The order of the levels of a sum of two powers

In the continuum in three dimensions, H = −∇² + V(r) (ħ = 1, mass ½), with V(r) = r − 15/√r. A level's label starts with its number of radial nodes plus one. In what order do the lowest levels come, and how short a proof does each step have?

Bounds are rounded outwards (lower ones down, upper ones up), and each staircase's heights away from the curve that it bounds, sometimes with an extra margin. Gaps between levels come from the printed numbers.

At a fixed energy ε, w = √r times the radial function obeys w″ = Qw in the variable ln r, with Q = (ℓ + ½)² + r²(V − ε). By Sturm's theorem its zeros count the sector's levels below ε, and raising Q can only remove zeros. So a staircase above Q can prove that one level is below ε, and a staircase below Q that the next is above. The table lists consecutive levels from a validated integration, with the running number of states, not counting spin. It then gives the uncertified kinetic energy, the gap to the next level, between the middles of their intervals and relative to the lower one's kinetic energy, a separating ε, and the fewest steps found for the two staircases, with at most 60 each and round radii.

level | E between | states | ⟨T⟩ | gap | ε | steps
1s | −15.606 and −15.605 | 1 | 5.79 | 107% | −11 | 5 + 3
1p | −9.385 and −9.384 | 4 | 4.29 | 29% | −8.8 | 13 + 18
2s | −8.128 and −8.127 | 5 | 4.23 | 43% | −6.9 | 12 + 5
1d | −6.320 and −6.319 | 10 | 3.84 | 22% | −5.9 | 12 + 17
2p | −5.462 and −5.461 | 13 | 3.92 | 22% | −5 | 21 + 38
3s | −4.611 and −4.610 | 14 | 3.98 | 8.6% | – | none found
1f | −4.269 and −4.268 | 21 | 3.70 | 19% | −3.9 | 11 + 18
2d | −3.569 and −3.568 | 26 | 3.83 | 18% | −3.2 | 20 + 31
3p | −2.879 and −2.878 | 29 | 3.95 | – | – | –

Two of these pairs of staircases are written out below. On a step of height ±k², let a be k times its length in ln r. Then y = w′/w becomes k(y + k tanh a)/(k + y tanh a) for +k², and k(y − k tan a)/(k + y tan a) for −k². A finite first step starts w at y = k, and the last step adds a zero if it's entered with y < −k. A wall is an infinitely high step, which starts w at zero or ends the count. Each row gives the radius where a step ends, its height (proved in interval arithmetic), a, the new y and the zeros so far. The proof itself uses unrounded a and y.

For 1d < −5.9, Q = 6.25 − 15r^(3/2) + 5.9r² + r³, and a staircase above Q must give at least one zero:
r | height | a | y | zeros
0.53 | 6.26 | – | 2.502 | 0
0.75 | 2.27 | 0.5231 | 1.795 | 0
0.93 | 0.25 | 0.1076 | 1.335 | 0
1.1 | −1.29 | 0.1907 | 0.9093 | 0
1.25 | −2.58 | 0.2053 | 0.5142 | 0
1.45 | −3.54 | 0.2793 | −0.02348 | 0
2 | −4.48 | 0.6807 | −1.753 | 0
2.3 | −2.69 | 0.2292 | −2.846 | 0
2.65 | 1.59 | 0.1786 | −4.363 | 0
3.1 | 10.87 | 0.5171 | −7.538 | 0
4 | 44.66 | 1.703 | 23.11 | 1
∞ | wall | – | – | 1

For 2p > −5.9, Q = 2.25 − 15r^(3/2) + 5.9r² + r³, and a staircase below Q must give at most one zero:
r | height | a | y | zeros
0.205 | 1.11 | – | 1.054 | 0
0.3 | 0.34 | 0.2220 | 0.8467 | 0
0.38 | −0.36 | 0.1418 | 0.6334 | 0
0.45 | −1 | 0.1691 | 0.4176 | 0
0.52 | −1.64 | 0.1852 | 0.1675 | 0
0.59 | −2.29 | 0.1911 | −0.1227 | 0
0.68 | −3.12 | 0.2508 | −0.5856 | 0
0.78 | −4.02 | 0.2751 | −1.255 | 0
0.89 | −4.97 | 0.2941 | −2.327 | 0
1.05 | −6.23 | 0.4126 | −5.778 | 0
2.15 | −9.05 | 2.156 | −0.3175 | 1
2.4 | −7.83 | 0.3078 | −1.252 | 1
2.65 | −5.72 | 0.2370 | −2.095 | 1
2.9 | −2.42 | 0.1402 | −2.858 | 1
3.2 | 2.17 | 0.1450 | −3.671 | 1
3.7 | 9.56 | 0.4489 | −4.737 | 1
∞ | 26.91 | – | k ≈ 5.187 | 1

For 1f < −3.9, Q = 12.25 − 15r^(3/2) + 3.9r² + r³, and a staircase above Q must give at least one zero:
r | height | a | y | zeros
0.89 | 12.26 | – | 3.501 | 0
1.2 | 3.45 | 0.5551 | 2.275 | 0
1.45 | −0.12 | 0.06556 | 1.574 | 0
1.7 | −2.69 | 0.2609 | 0.9043 | 0
1.95 | −4.81 | 0.3009 | 0.1983 | 0
2.65 | −6.35 | 0.7729 | −2.098 | 0
2.95 | −4.13 | 0.2179 | −3.304 | 0
3.3 | 0.74 | 0.09645 | −5.108 | 0
3.8 | 12.33 | 0.4954 | −10.50 | 0
5.1 | 73.58 | 2.524 | 9.745 | 1
∞ | wall | – | – | 1

For 2d > −3.9, Q = 6.25 − 15r^(3/2) + 3.9r² + r³, and a staircase below Q must give at most one zero:
r | height | a | y | zeros
0.45 | 2.6 | – | 1.612 | 0
0.59 | 1 | 0.2709 | 1.316 | 0
0.7 | −0.3 | 0.09364 | 1.032 | 0
0.81 | −1.6 | 0.1846 | 0.6903 | 0
0.9 | −2.7 | 0.1731 | 0.3754 | 0
0.97 | −3.5 | 0.1401 | 0.1084 | 0
1.05 | −4.5 | 0.1681 | −0.2494 | 0
1.15 | −5.6 | 0.2153 | −0.7850 | 0
1.3 | −7.2 | 0.3290 | −1.890 | 0
1.5 | −9.2 | 0.4340 | −4.634 | 0
2.85 | −13.3 | 2.341 | −0.3778 | 1
3.1 | −11.1 | 0.2801 | −1.381 | 1
3.3 | −8.4 | 0.1812 | −2.095 | 1
3.5 | −5.3 | 0.1355 | −2.750 | 1
3.8 | −1.4 | 0.09731 | −3.707 | 1
4.2 | 6.3 | 0.2512 | −4.853 | 1
4.8 | 20 | 0.5972 | −5.866 | 1
∞ | 48.9 | – | k ≈ 6.993 | 1